Mean inverse distances in the exact ground state of masses 2, 1 and ∞ and charges −1, −1 and 10

In the 3D continuum (ħ = 1), three particles with masses 2, 1 and ∞ and charges −1, −1 and 10 have
H = p₁²/4 + p₂²/2 + 1/r₁₂ − 10/r₁₃ − 10/r₂₃.
E is the bottom of the spectrum, with particle 3 fixed. Bound ⟨1/r₁₂⟩ and ⟨1/r₂₃⟩ in the ground state.

Final and intermediate bounds are rounded outwards (lower ones down, upper ones up), with their coefficients rounded in the safe direction and ⟨r₁₂⟩ up. Percentages come from the printed numbers.

1. A trial state. Any state's mean energy bounds E from above. Put r₁₂ = x + y, r₁₃ = x + z, r₂₃ = y + z, with volume r₁₂r₁₃r₂₃ dx dy dz. For the weight exp(−αx − βy − γz), let Π = αβγ. In units of 1/Π³, the overlap (the integral of 1) is 2(α + β + γ)(αβ + αγ + βγ) − 4Π, and the integral of 1/r₁₂ is 2α²β² + (α + β + γ)Π. By parts, ψ = e^(−F) has ⟨p²⟩ = ⟨∇²F⟩/2. Take ψ = exp(−13r₁₃/2 − 3r₂₃).
ψ² has (α, β, γ) = (13, 6, 19), Π = 1482 and overlap 2·38·439 − 4·1482 = 27436. 1/r₁₂ gives 2·78² + 56316 = 68484, 1/r₁₃ gives 2·247² + 56316 = 178334 and 1/r₂₃ gives 2·114² + 56316 = 82308.
Then p₁² gives (13/2)·178334 = 1159171 and p₂² gives 3·82308 = 246924. The kinetic energy is (1/4)·1159171 + (1/2)·246924 = 1653019/4 and the net attraction is −68484 + 10·178334 + 10·82308 = 2537936.
Multiplying the exponents by λ gives ⟨H⟩ ≤ 15.0625λ² − 92.50386λ. At λ ≈ 3.071, E ≤ −92.50386²/(4·15.0625) ≤ −142.024. That's below the threshold −100, so a ground state exists.

2. Bazley's bound. Without 1/r₁₂ the ground state is exp(−20r₁₃ − 10r₂₃), at −100 − 50 = −150, and the next level is 75/2 higher. The bare ground state has ⟨r₁₂⟩ = 3/40 + 3/20 − (3·20² + 7·20·10 + 3·10²)/(2·30³) = 37/216, so by Cauchy–Schwarz 1/r₁₂ is at least 1/(37/216) times its projector. That lifts this one state and leaves the next level where it is.
E ≥ −150 + min(1/(37/216), 75/2) = −5334/37 ≥ −144.163.

3. Varying the repulsion. The ground state is a trial state for H + s/r₁₂, so a lower bound L on that gives s⟨1/r₁₂⟩ ≥ L + 142.024.
s = −1: L = −150, so ⟨1/r₁₂⟩ ≤ 7.98.
s = −0.5: L = −150 + min((1/2)/0.1713, 75/2) ≥ −147.082, so ⟨1/r₁₂⟩ ≤ 10.2.
s = 2.7: L = −150 + min(3.7/0.1713, 75/2) ≥ −128.401, so ⟨1/r₁₂⟩ ≥ 5.04.
s = 5.4: L = −150 + min(6.4/0.1713, 75/2) ≥ −112.639, so ⟨1/r₁₂⟩ ≥ 5.44.
s = 8.6: L = −150 + min(9.6/0.1713, 75/2) = −112.5, so ⟨1/r₁₂⟩ ≥ 3.43.

4. Varying particle 2's attraction. The same works for H + s/r₂₃. For 1s exponents a and b, ⟨r₁₂⟩ = 3/(2a) + 3/(2b) − (3a² + 7ab + 3b²)/(2(a + b)³).
s = −4: the exponent becomes 14 and ⟨r₁₂⟩ ≤ 0.1345; L = −100 − 14²/2 + min(1/0.1345, 73.5) ≥ −190.566, so ⟨1/r₂₃⟩ ≤ 12.2.
s = −2: the exponent becomes 12 and ⟨r₁₂⟩ ≤ 0.1495; L = −100 − 12²/2 + min(1/0.1495, 54) ≥ −165.312, so ⟨1/r₂₃⟩ ≤ 11.7.
s = 2: the exponent becomes 8 and ⟨r₁₂⟩ ≤ 0.2053; L = −100 − 8²/2 + min(1/0.2053, 24) ≥ −127.130, so ⟨1/r₂₃⟩ ≥ 7.44.
s = 4: the exponent becomes 6 and ⟨r₁₂⟩ ≤ 0.2639; L = −100 − 6²/2 + min(1/0.2639, 13.5) ≥ −114.211, so ⟨1/r₂₃⟩ ≥ 6.95.

5. The virial theorem. The kinetic energy is T = −E ≥ 142.024, and dilating the bare bound −150 limits the attraction to 2√(150T). The repulsion is the attraction less 2T, and that limit falls for T > 75/2, so ⟨1/r₁₂⟩ ≤ 2(√(150·142.024) − 142.024) ≤ 7.87.

Result: 5.44 ≤ ⟨1/r₁₂⟩ ≤ 7.87 and 7.44 ≤ ⟨1/r₂₃⟩ ≤ 11.7. The trial state has 7.67 and 9.21, and the widths are 31.7% and 46.3% of those, against 1.5% for the energy. A large basis gives 7.65 and 9.39 (uncertified).

Second case. Three particles with masses 2, 1 and ∞ and charges −1/2, −1 and 10 have
H = p₁²/4 + p₂²/2 + 1/(2r₁₂) − 5/r₁₃ − 10/r₂₃.

1. A trial state. Take ψ = exp(−r₁₃/2 − r₂₃/2).
ψ² has (α, β, γ) = (1, 1, 2), Π = 2 and overlap 2·4·5 − 4·2 = 32. 1/r₁₂ gives 2·1² + 8 = 10, 1/r₁₃ gives 2·2² + 8 = 16 and 1/r₂₃ gives 2·2² + 8 = 16.
Then p₁² gives (1/2)·16 = 8 and p₂² gives (1/2)·16 = 8. The kinetic energy is (1/4)·8 + (1/2)·8 = 6 and the net attraction is −(1/2)·10 + 5·16 + 10·16 = 235.
Multiplying the exponents by λ gives ⟨H⟩ ≤ 0.1875λ² − 7.34375λ. At λ ≈ 19.58, E ≤ −7.34375²/(4·0.1875) = −55225/768 ≤ −71.907. That's below the threshold −50, so a ground state exists.

2. Bazley's bound. Without 1/(2r₁₂) the ground state is exp(−10r₁₃ − 10r₂₃), at −25 − 50 = −75, and the next level is 75/4 higher. The bare ground state has ⟨r₁₂⟩ = 35/(16·10) = 7/32, so by Cauchy–Schwarz 1/(2r₁₂) is at least (1/2)/(7/32) times its projector.
E ≥ −75 + min((1/2)/(7/32), 75/4) = −509/7 ≥ −72.715.

3. Varying the repulsion. The ground state is a trial state for H + s/r₁₂, so a lower bound L on that gives s⟨1/r₁₂⟩ ≥ L + 71.907.
s = −0.5: L = −75, so ⟨1/r₁₂⟩ ≤ 6.19.
s = −0.25: L = −75 + min((1/4)/0.2188, 75/4) ≥ −73.858, so ⟨1/r₁₂⟩ ≤ 7.81.
s = 1.8: L = −75 + min(2.3/0.2188, 75/4) ≥ −64.489, so ⟨1/r₁₂⟩ ≥ 4.12.
s = 3.6: L = −75 + min(4.1/0.2188, 75/4) ≥ −56.262, so ⟨1/r₁₂⟩ ≥ 4.34.
s = 5.6: L = −75 + min(6.1/0.2188, 75/4) = −56.25, so ⟨1/r₁₂⟩ ≥ 2.79.

4. Varying particle 2's attraction. The same works for H + s/r₂₃.
s = −3: the exponent becomes 13 and ⟨r₁₂⟩ ≤ 0.1949; L = −25 − 13²/2 + min((1/2)/0.1949, 18.75) ≥ −106.935, so ⟨1/r₂₃⟩ ≤ 11.7.
s = −1: the exponent becomes 11 and ⟨r₁₂⟩ ≤ 0.2090; L = −25 − 11²/2 + min((1/2)/0.2090, 18.75) ≥ −83.108, so ⟨1/r₂₃⟩ ≤ 11.3.
s = 1: the exponent becomes 9 and ⟨r₁₂⟩ ≤ 0.2312; L = −25 − 9²/2 + min((1/2)/0.2312, 18.75) ≥ −63.338, so ⟨1/r₂₃⟩ ≥ 8.56.
s = 3: the exponent becomes 7 and ⟨r₁₂⟩ ≤ 0.2690; L = −25 − 7²/2 + min((1/2)/0.2690, 18.375) ≥ −47.642, so ⟨1/r₂₃⟩ ≥ 8.08.

5. The virial theorem. The kinetic energy is T = −E ≥ 71.907, and dilating the bare bound −75 limits the attraction to 2√(75T). The repulsion is the attraction less 2T, and that limit falls for T > 75/4, so ⟨1/r₁₂⟩ ≤ 2(√(75·71.907) − 71.907)/(1/2) ≤ 6.13.

Result: 4.34 ≤ ⟨1/r₁₂⟩ ≤ 6.13 and 8.56 ≤ ⟨1/r₂₃⟩ ≤ 11.3. The trial state has 6.12 and 9.79, and the widths are 29.2% and 28.0% of those, against 1.1% for the energy. A large basis gives 6.02 and 9.85 (uncertified).